Weighted clusters for the spin-1/2 Heisenberg model on the maple-leaf lattice, J = (1, −0.6, 0.2)

Spins 1/2 sit on the infinite maple-leaf lattice (3⁴.6). Its 2D cell has six sites (A1 to A6), and A4(0,−1) is A4 shifted by (0,−1) cells. Each cell's 15 bonds form three symmetry classes:
class 1, J₁ = 1: A1–A2, A1–A5, A2–A5, A3–A4, A3–A6, A4–A6 (making triangles)
class 2, J₂ = −0.6: A1–A4(0,−1), A2–A6, A3–A5(−1,0) (making dimers)
class 3, J₃ = 0.2: A1–A3(1,0), A1–A6(0,−1), A2–A3, A2–A4(0,−1), A4–A5(−1,0), A5–A6 (making hexagons)
H = Σ J Sᵢ·Sⱼ counts each bond once, with ħ = 1. Bound the ground-state energy per site, e.

Bounds are rounded outwards (lower ones down, upper ones up). Gaps and percentages come from the printed numbers.

Let c₁, c₂, c₃ be the means of ⟨S·S⟩ over each class. Then e = c₁ − 0.3 c₂ + 0.2 c₃. Adding angular momenta shows −c₂ ≥ −1/4 on a bond, 2c₃ ≥ −1 on a two-arm star (A1, A3(1,0), A6(0,−1)) and 3c₁ ≥ −3/4 on a triangle (A1, A2, A5). Multiplying by 0.3, 0.1 and 1/3 and summing gives e ≥ −0.4250.

Any state bounds e from above. These repeat a unit along the given cell vectors, perhaps with commuting or disjoint gates on top, so that interval arithmetic can evaluate them on the infinite lattice.
optimized unit | repeated by | e ≤
18 unentangled spins | (1,2) (1,−1) | −0.2339
18 spins with 45 commuting gates exp(−iθSᶻSᶻ), one a bond, in local axes | (1,2) (1,−1) | −0.3201
one 12-site and one 6-site cluster | (1,2) (1,−1) | −0.3230
one 12-site and one 6-site cluster joined by three 4-site and two 3-site gates | (1,2) (1,−1) | −0.3290

For Anderson's cluster bound, spread one cell's total couplings, 6 for c₁, −1.8 for c₂ and 1.2 for c₃, over the matching terms in a cluster, to make an operator W. Averaged over its symmetry copies, ⟨W⟩ = 6e in the ground state, so e ≥ λ/6 for its lowest eigenvalue λ. The weights can be tuned, and other terms added with weights that cancel over equivalent places, since neither changes that average. These are five of 46 clusters tried with tuned weights, each the best trade-off of bound and simplicity in its size range, except II, picked as a weaker contrast:
I, A1 with four of its five neighbours: A1, A3(1,0), A5, A2, A6(0,−1)
II, a class-1 triangle with three of its six neighbours: A1, A2, A5, A6, A3(1,0), A4(0,−1)
III, a class-2 bond with its six neighbours: A1, A4(0,−1), A2, A6(0,−1), A5, A3(0,−1), A3(1,0), A5(−1,−1)
IV, A1 with its five neighbours and five further sites: A1, A3(1,0), A5, A2, A4(0,−1), A6(0,−1), A4(1,0), A6(1,0), A2(1,0), A3(0,−1), A6
V, A1 with its five neighbours and seven further sites: A1, A3(1,0), A5, A2, A4(0,−1), A6(0,−1), A4(1,0), A6(1,0), A2(1,0), A3(0,−1), A6, A3, A5(−1,−1)

The table has certified lower bounds on e, with the number of free weights in brackets. The gap is from a row's best bound to the best trial state's energy, relative to that energy's magnitude, 0.3290.
cluster | sites | bonds by class | equal weights | tuned weights | added pair terms | added four-site terms | gap | seconds
I | 5 | 3+1+2 | −0.4006 | −0.3788 (3) | none free | none free | 15% | <0.1
II | 6 | 3+3+3 | −0.3979 | none free | none free | none free | 21% | <0.1
III | 8 | 6+3+4 | −0.3771 | −0.3617 (4) | −0.3616 (5) | −0.3604 (8) | 9.5% | 0.2
IV | 11 | 9+4+6 | −0.3681 | −0.3563 (16) | −0.3549 (35) | not run | 7.9% | 0.7
V | 13 | 10+5+8 | −0.4008 | −0.3545 (20) | −0.3533 (55) | not run | 7.4% | 7
On V, tuned weights close 64% of the gap from −0.4008 and added pair terms 1.7%. The 5 sites of I beat the 6 of II by 0.0191.

Number the sites of III from 1 to 8. Each row's terms share its weight evenly.
for | terms | equal weight | mean in a ground state of that W | tuned weight
c₁ | 1–3, 2–4 | 2 | 0.029 | 2.096
c₁ | 1–5, 2–6 | 2 | −0.250 | 2.117
c₁ | 3–5, 4–6 | 2 | −0.520 | 1.787
c₂ | 1–2 | −0.6 | 0.148 | −1.239
c₂ | 5–7, 6–8 | −1.2 | 0.224 | −0.561
c₃ | 1–4, 2–3 | 0.6 | −0.242 | 0.541
c₃ | 1–7, 2–8 | 0.6 | −0.464 | 0.659
Equal weights let c₁ be −0.520 on 3–5 but 0.029 on the equivalent 1–3. Tuning gives these two terms the weights 0.89 and 1.0, and both means become −0.240 in a mixture of the tuned W's lowest states. For total Sᶻ = 0, 1, 2, 3, 4, W's lowest levels are −2.1697, −2.1697, −2.1231, −0.5834, 1.3500. With these rounded weights, interval Cholesky factorization proves W ≥ −2.1697, so e ≥ −0.3617.

The best lower bound is the table's entry for V with added pair terms, whose certificate isn't printed. So −0.3533 ≤ e ≤ −0.3290, which is 0.0951 to 0.1194 below the unentangled state's −0.2339. Diagonalizing 18 sites with periods (1,2) (1,−1) gives an uncertified −0.3457.
uncertified mean | optimum of cluster V | best trial state | difference × coefficient in e
c₁ | −0.2384 | −0.2347 | 0.0037
c₂ | 0.2061 | 0.1774 | 0.0086
c₃ | −0.2650 | −0.2055 | 0.0119
The last column adds up to 0.0242, which differs from cluster V's gap of 0.0243 owing to rounding.

Retuning cluster V, without added terms, at other values of J₂ gives these bounds, beside its uncertified means:
J₂ | e ≥ | c₁ | c₂ | c₃
−1.2 | −0.4199 | −0.23 | 0.23 | −0.25
−1 | −0.3975 | −0.24 | 0.22 | −0.25
−0.8 | −0.3756 | −0.24 | 0.22 | −0.26
−0.4 | −0.3346 | −0.24 | 0.19 | −0.28
−0.2 | −0.3169 | −0.24 | 0.16 | −0.30
0.2 | −0.3028 | −0.25 | −0.09 | −0.24
Used as a trial state at another J₂, the original ground state has energy e + (0.5 c₂)(J₂ + 0.6), which can't be below that row's bound. Since e ≤ −0.3290, J₂ = 0.2 gives c₂ ≥ (−0.3028 + 0.3290)/0.4 ≥ 0.065.